An electron in a hexagonal nanocrystal with 13 facets

In nm, the crystal is cut out by z ≤ 9, x + z ≤ 10 and 2x − z ≤ 13, with their images under rotations by 60° about z. Bound the lowest eigenvalue λ of the continuum −∇² with hard walls, and the confinement energy 38.1λ/m meV for an effective mass of m = 0.25 electron masses.

Bounds are rounded outwards (lower ones down, upper ones up). Gaps, percentages and energies in meV come from the printed bounds.

facet | copies | corners | area | distance from (0, 0, 1) | copies×area/distance
z = 9 | 1 | (−1, −√3/3, 9), (0, −2√3/3, 9), (1, −√3/3, 9), (1, √3/3, 9), (0, 2√3/3, 9), (−1, √3/3, 9) | 2√3 | 8 | √3/4
x + z = 10 | 6 | (23/3, −23√3/9, 7/3), (23/3, 23√3/9, 7/3), (1, √3/3, 9), (1, −√3/3, 9) | 520√6/27 | 9√2/2 | 2080√3/81
2x − z = 13 | 6 | (0, 0, −13), (23/3, 23√3/9, 7/3), (23/3, −23√3/9, 7/3) | 529√15/27 | 14√5/5 | 2645√3/63

The volume is 16√3/3 + 1040√3/3 + 14812√3/27 = 24316√3/27, and a ball of that volume has a lower level (Faber–Krahn), so λ ≥ 0.1906. A trial state that is constant on scaled copies of the surface gives λ ≤ π²Σ(area/distance)/(3×volume) ≈ π²×117.63/(3×1559.9), at most 0.2481.

The section at height z has the area S = 169√3/2 + 13√3 z + √3 z²/2 for −13 ≤ z ≤ 7/3 and 200√3 − 40√3 z + 2√3 z² for 7/3 ≤ z ≤ 9. By Faber–Krahn in the plane it costs at least V = (2.4048255…)²π/S, so the lowest level of −f″ + Vf is a lower bound. With each slab's least V, integrate −f″ + Vf = 0.172f downwards from f(9) = 0:

down to z | largest S | V ≥ | −f′/f
8 | 13.86 | 1.31 | 1.35
7 | 31.18 | 0.582 | 0.782
6 | 55.43 | 0.327 | 0.533
5 | 86.60 | 0.209 | 0.373
4 | 124.7 | 0.145 | 0.251
3 | 169.7 | 0.107 | 0.147
2 | 203.6 | 0.0892 | 0.054
1 | 194.9 | 0.0932 | −0.026
0 | 169.7 | 0.107 | −0.095
−1 | 146.4 | 0.124 | −0.159
−2 | 124.7 | 0.145 | −0.222
−3 | 104.8 | 0.173 | −0.283
−4 | 86.60 | 0.209 | −0.343
−5 | 70.148 | 0.259 | −0.387
−6 | 55.43 | 0.327 | −0.379
−7 | 42.44 | 0.428 | −0.219
−8 | 31.18 | 0.582 | 0.177
−9 | 21.65 | 0.839 | 0.634
−10 | 13.86 | 1.31 | 1.00
−11 | 7.794 | 2.33 | 1.44
−12 | 3.464 | 5.24 | 2.24
−13 | 0.8660 | 20.9 | 4.55

With no node, λ ≥ 0.172. Among states even under x → −x and y → −y, Liu's Crouzeix–Raviart bound (11204 faces) puts the first two levels above 0.192 and 0.347. Given the second, Lehmann–Goerisch turns each Ritz upper bound into a lower one, here with polynomials on 77 tetrahedra:

degree | functions | lower | upper | gap/upper | time
2 | 97 | 0.2029 | 0.2119 | 4.2% | 20 ms
3 | 332 | 0.20785 | 0.20838 | 0.25% | 40 ms
4 | 794 | 0.208124 | 0.208203 | 0.038% | 0.1 s
6 | 2707 | 0.208169 | 0.208180 | 0.0053% | 0.6 s

With 0.208169 ≤ λ ≤ 0.208180, the energy is 31.7249 to 31.7267 meV, of which Faber–Krahn proves 92% and the slices 83%. The lowest level that is odd under x → −x lies in [0.42783, 0.42830], by the same method, so it is 33.474 to 33.548 meV higher.